Building the Kantorovich potential of six electrons on 11 sites of a simple cubic lattice

A finite lattice model has six electrons, at most one per site. The sites are A (1,0,0), B (1,1,0), C (0,0,1), D (1,0,1), E (0,1,1), F (1,1,1), G (1,2,1), H (0,0,2), J (1,0,2), K (0,1,2), L (1,1,2). The softened Coulomb pair energy 300/√(r² + 9) is rounded to w = 95, 90, 87, 83, 80, 77 at squared distances r² = 1, 2, 3, 4, 5, 6. The mean occupations are ρ = A 0.5, B 0.3, C 0.6, D 0.9, E 0.4, F 0.6, G 0.3, H 0.6, J 0.9, K 0.4, L 0.5. A plan is a mixture of configurations (lists of occupied sites) with these means, and V is the least mean repulsion of any plan. No quantum state with these occupations has less.

The pair energies are
   B  C  D  E  F  G  H  J  K  L
A 95 90 95 87 90 80 80 83 77 80
B    87 90 90 95 90 77 80 80 83
C       95 95 90 80 95 90 90 87
D          90 95 83 90 95 87 90
E             95 90 90 87 95 90
F                95 87 90 90 95
G                   77 80 87 90
H                      95 95 90
J                         90 95
K                            95

Given any potential u on the sites, call a configuration's repulsion minus its sum of u its net energy. If c is the lowest of the 462 net energies, averaging gives V ≥ c + Σ u_i ρ_i. Start from the Hartree potential Σ_{j≠i} w_ij ρ_j, rounded: u = A 474, B 492, C 490, D 469, E 508, F 496, G 481, H 481, J 458, K 498, L 496. The lowest is ABGHKL, with c = 1276 − 474 − 492 − 481 − 481 − 498 − 496 = −1646, so V ≥ −1646 + 2893.8 = 1247.8.

If every lowest configuration has at most k electrons in a set S, but ρ(S) > k, raising u on S by δ gains δ(ρ(S) − k), until a fuller configuration ties. Each step scans many sets for an S with a large gain. It lists the configurations that are lowest, then one that ties with them soonest and its present net energy. A site written twice counts double, and is raised by 2δ.
1. S = DJ has ρ = 1.8 but gets none from ABGHKL. ABEGJK has 1 there, at 1291 − 474 − 492 − 508 − 481 − 458 − 498 = −1620, so δ = 26. Now u = (474, 492, 490, 495, 508, 496, 481, 481, 484, 498, 496), c = −1646, V ≥ 1294.6.
2. S = ACDFHJL has ρ = 4.6 but gets at most 3 from ABEGJK, ABGHKL. ABCGHL has 4 there, at 1281 − 474 − 492 − 490 − 481 − 481 − 496 = −1633, so δ = 13. Now u = (487, 492, 503, 508, 508, 509, 481, 494, 497, 498, 509), c = −1685, V ≥ 1315.4.
3. S = DFJ has ρ = 2.4 but gets at most 1 from ABCGHL, ABEHJL, ABGHJL, ABGHKL, ADEGHL. ABDJKL has 2 there, at 1315 − 487 − 492 − 508 − 497 − 498 − 509 = −1676, so δ = 9. Now u = (487, 492, 503, 517, 508, 518, 481, 494, 506, 498, 509), c = −1694, V ≥ 1328.
4. S = ACDFHJ has ρ = 4.1 but gets 3 from ABDJKL, ABEHJL, ABGHJL, ADEGHL, BDEGHJ, BDEHJL, BDGHJL. ABFHJK has 4 there, at 1304 − 487 − 492 − 518 − 494 − 506 − 498 = −1691, so δ = 3. Now u = (490, 492, 506, 520, 508, 521, 481, 497, 509, 498, 509), c = −1703, V ≥ 1331.3.
5. S = CDEFGHJKL has ρ = 5.2 but gets at most 5 from ABDJKL, ABEHJL, ABFHJK, ABFHJL, ABGHJL, ACFGJK, ADEGHJ, ADEGHL, ADFGHJ, ADGHJL, BDEGHJ, BDEHJL, BDGHJL. CDFGJK has 6 there, at 1337 − 506 − 520 − 521 − 481 − 509 − 498 = −1698, so δ = 5. Now u = (490, 492, 511, 525, 513, 526, 486, 502, 514, 503, 514), c = −1728, V ≥ 1332.3.
6. S = ACDEFHJKL has ρ = 5.4 but gets at most 5 from ACFGJK, ADEGHJ, ADEGHL, ADFGHJ, ADGHJL, BDEGHJ, BDEHJL, BDGHJL, CDFGJK. ACFJKL has 6 there, at 1332 − 490 − 511 − 526 − 514 − 503 − 514 = −1726, so δ = 2. Now u = (492, 492, 513, 527, 515, 528, 486, 504, 516, 505, 516), c = −1738, V ≥ 1333.1.
7. S = ABCD has ρ = 2.3 but gets 2 from ACFGJK, ACFJKL, ADEFHL, ADEGHJ, ADEGHL, ADFGHJ, ADGHJL, BDEHJL, CDFGJK. ACDGJK has 3 there, at 1302 − 492 − 513 − 527 − 486 − 516 − 505 = −1737, so δ = 1. Now u = (493, 493, 514, 528, 515, 528, 486, 504, 516, 505, 516), c = −1740, V ≥ 1333.4.
8. S = CH has ρ = 1.2 but gets 1 from ACDGJK, ACDGJL, ACFGJK, ACFJKL, ADEFHL, ADEGHJ, ADEGHL, ADFGHJ, ADGHJL, BCDFJK, BDEHJL, CDFGJK. ACDGHL has 2 there, at 1302 − 493 − 514 − 528 − 486 − 504 − 516 = −1739, so δ = 1. Now u = (493, 493, 515, 528, 515, 528, 486, 505, 516, 505, 516), c = −1741, V ≥ 1333.6.
9. S = AABCCDDEFHHJJKL has ρ = 9.2 but gets at most 9 from 15 configurations. ACDFJK has 10 there, at 1347 − 493 − 515 − 528 − 528 − 516 − 505 = −1738, so δ = 3. Now u = (499, 496, 521, 534, 518, 531, 486, 511, 522, 508, 519), c = −1768, V ≥ 1334.2.

The lowest configurations can now be mixed into ρ, and such a plan attains the bound:
probability | configuration | repulsion | sum of u
0.3 | BDEHJL | 1332 | 3100
0.2 | ACDFJK | 1347 | 3115
0.2 | CDFGHJ | 1337 | 3105
0.1 | ACDGJK | 1302 | 3070
0.1 | ACFJKL | 1332 | 3100
0.1 | ADEFHL | 1344 | 3112
Hence V = 0.3·1332 + 0.2·1347 + 0.2·1337 + 0.1·1302 + 0.1·1332 + 0.1·1344 = 1334.2, which is 112.79 below the mean field, Σ_{i<j} w_ij ρ_i ρ_j = 1446.99. Relative to that 112.79, the gap was 77% initially, 17% after step 2, 1.7% after step 5, 0.71% after step 7 and 0.53% after step 8.

Since c doesn't depend on ρ, the same u is a tangent bound for every other density:
charge moved | tangent bound | exact | an optimal plan
0.1 from J to D | 1334.2 + 0.1·12 = 1335.4 | 1335.6 | 0.25 BDEHJL + 0.2 ACDFJK + 0.15 CDFGHJ + 0.1 ACDGJK + 0.1 ADEFHL + 0.05 ACDGHL + 0.05 ADFHKL + 0.05 BCDFJK + 0.05 CDEFJL
0.2 from A to G | 1334.2 − 0.2·13 = 1331.6 | 1332.2 | 0.3 BDEHJL + 0.2 CDFGHJ + 0.2 CDFGJK + 0.1 ACDGJK + 0.1 ACFJKL + 0.1 ADEFHL
0.2 from G to A | 1334.2 + 0.2·13 = 1336.8 | 1337.2 | 0.4 ACDFJK + 0.3 BDEHJL + 0.1 ACDGHL + 0.1 ACFHJL + 0.1 ADEFHJ
0.4 from D to C | 1334.2 − 0.4·13 = 1329 | 1332.6 | 0.2 ACFHJK + 0.2 ACFJKL + 0.2 BCDEJL + 0.1 ACFGHJ + 0.1 BCDEHL + 0.1 CDEGHJ + 0.1 CDFGHJ